Umbrella motion of 3-cyanoaniline

Let x measure the pyramidal distortion at the N of NH₂ in 3-cyanoaniline (SMILES N#Cc1cccc(N)c1), as mass-weighted distance from planarity along a relaxed path, in units of 0.61 √u Å. In cm⁻¹, on the whole line,

H = −45.3 d²/dx² + V, V = −1082.1x² + 802.6x⁴.

V was fitted to MP2/def2-TZVP energies for |x| ≤ 1.0 (rms error 4 cm⁻¹); the rounded numbers define H. Bound the lowest even and odd levels, E₀ and E₁, and their difference δ. All claims are about this model, not about experiment.

Bounds, including derived ones and any figure marked "at most", are rounded outwards (lower ones down, upper ones up). Widths, ratios and the percentage come from the printed numbers.

V has minima of −364.7 at x = ±0.821, with harmonic quantum 626.2. A tangent to V as a function of x² is an oscillator that lies under it:

V ≈ −382.1 + 25.488x² + 802.6(x² − 0.69)².

Dropping the last term gives E₀ ≥ −349, from −382.1 + √(45.3·25.488). That falls short of the best upper bound below by 93% of the zero-point energy, 234.0. The tangent at x² = 0.78 gives E₁ ≥ −226, from −488.3 + 3√(45.3·169.956).

Bazley and Fox keep part of what was dropped: R² ≥ RPR for any projector P. For that take

V = −7712.986 + 3894.02x² + 802.6(x² − 3.1)².

Its oscillator has states |n⟩ at −7712.986 + 419.999(2n + 1), and R = x² − 3.1 has ⟨n|R|n⟩ = 0.05393(2n + 1) − 3.1 and ⟨n + 2|R|n⟩ = 0.05393√((n + 1)(n + 2)). The rest of V is 802.6R². With P on the first N states of a given parity, only finitely many levels move. For N = 1, R|0⟩ = −3.046|0⟩ + 0.07627|2⟩, so the even block is

[154.0, −186.5; −186.5, −5608.3],

with lowest eigenvalue at least −5615; the first unmoved even level is −3933. The smaller of the two bounds E₀, and is still below the tangent bound. Upper ends in the table are Ritz values in the same N + 1 states.

N | E₀ | E₁ | δ | width/final δ | time
1 | [−5615, 6] | [−4778, 157] | [−4784, 5772] | 130 | 8 ms
2 | [−3943, −74] | [−3112, 16] | [−3038, 3959] | 86 | 8 ms
4 | [−665, −128] | [−73, −48] | [55, 617] | 6.9 | 8 ms
6 | [−130.745, −130.656] | [−49.389, −49.305] | [81.26, 81.44] | 0.0022 | 10 ms
8 | [−130.656951, −130.656885] | [−49.30758, −49.30746] | [81.34930, 81.34950] | 2.5×10⁻⁶ | 10 ms
10 | [−130.6568972, −130.6568954] | [−49.30747008, −49.30746984] | [81.349425, 81.349428] | 3.7×10⁻⁸ | 10 ms

The two brackets separate at N = 4. At N = 4 the lower bound on E₀ is off by at most 540 and the upper one by at most 2.7. The last row also gives E₂ in [308.37972, 308.37976] and E₃ in [655.90612, 655.90614]. Since E₀ < V(0) = 0, the ground state of 3-cyanoaniline dips at planarity; the higher eigenvalues of the last row's matrices show that exactly 2 levels lie below the barrier. E₃ − E₂ is 4.3 times δ. The semiclassical estimate 626.2·exp(−0.371)/√(eπ) = 148, with the barrier integral at the harmonic level, is 1.82 times δ.

With the same V and other masses, and R chosen afresh for each:

change | kinetic coefficient | N | E₀ | δ | lower end/81.349425
D for H on the N of NH₂ | 25.8 | 10 | [−167.176, −167.175] | [29.925, 29.926] | 0.368
T for H on the N of NH₂ | 19 | 10 | [−186.863, −186.862] | [15.088, 15.089] | 0.185

Gaps and ratios use the printed bounds unless stated. Intermediate decimals and uncertified values are each rounded from full precision. The final bounds are the row N = 10, and the worked block is the row N = 1.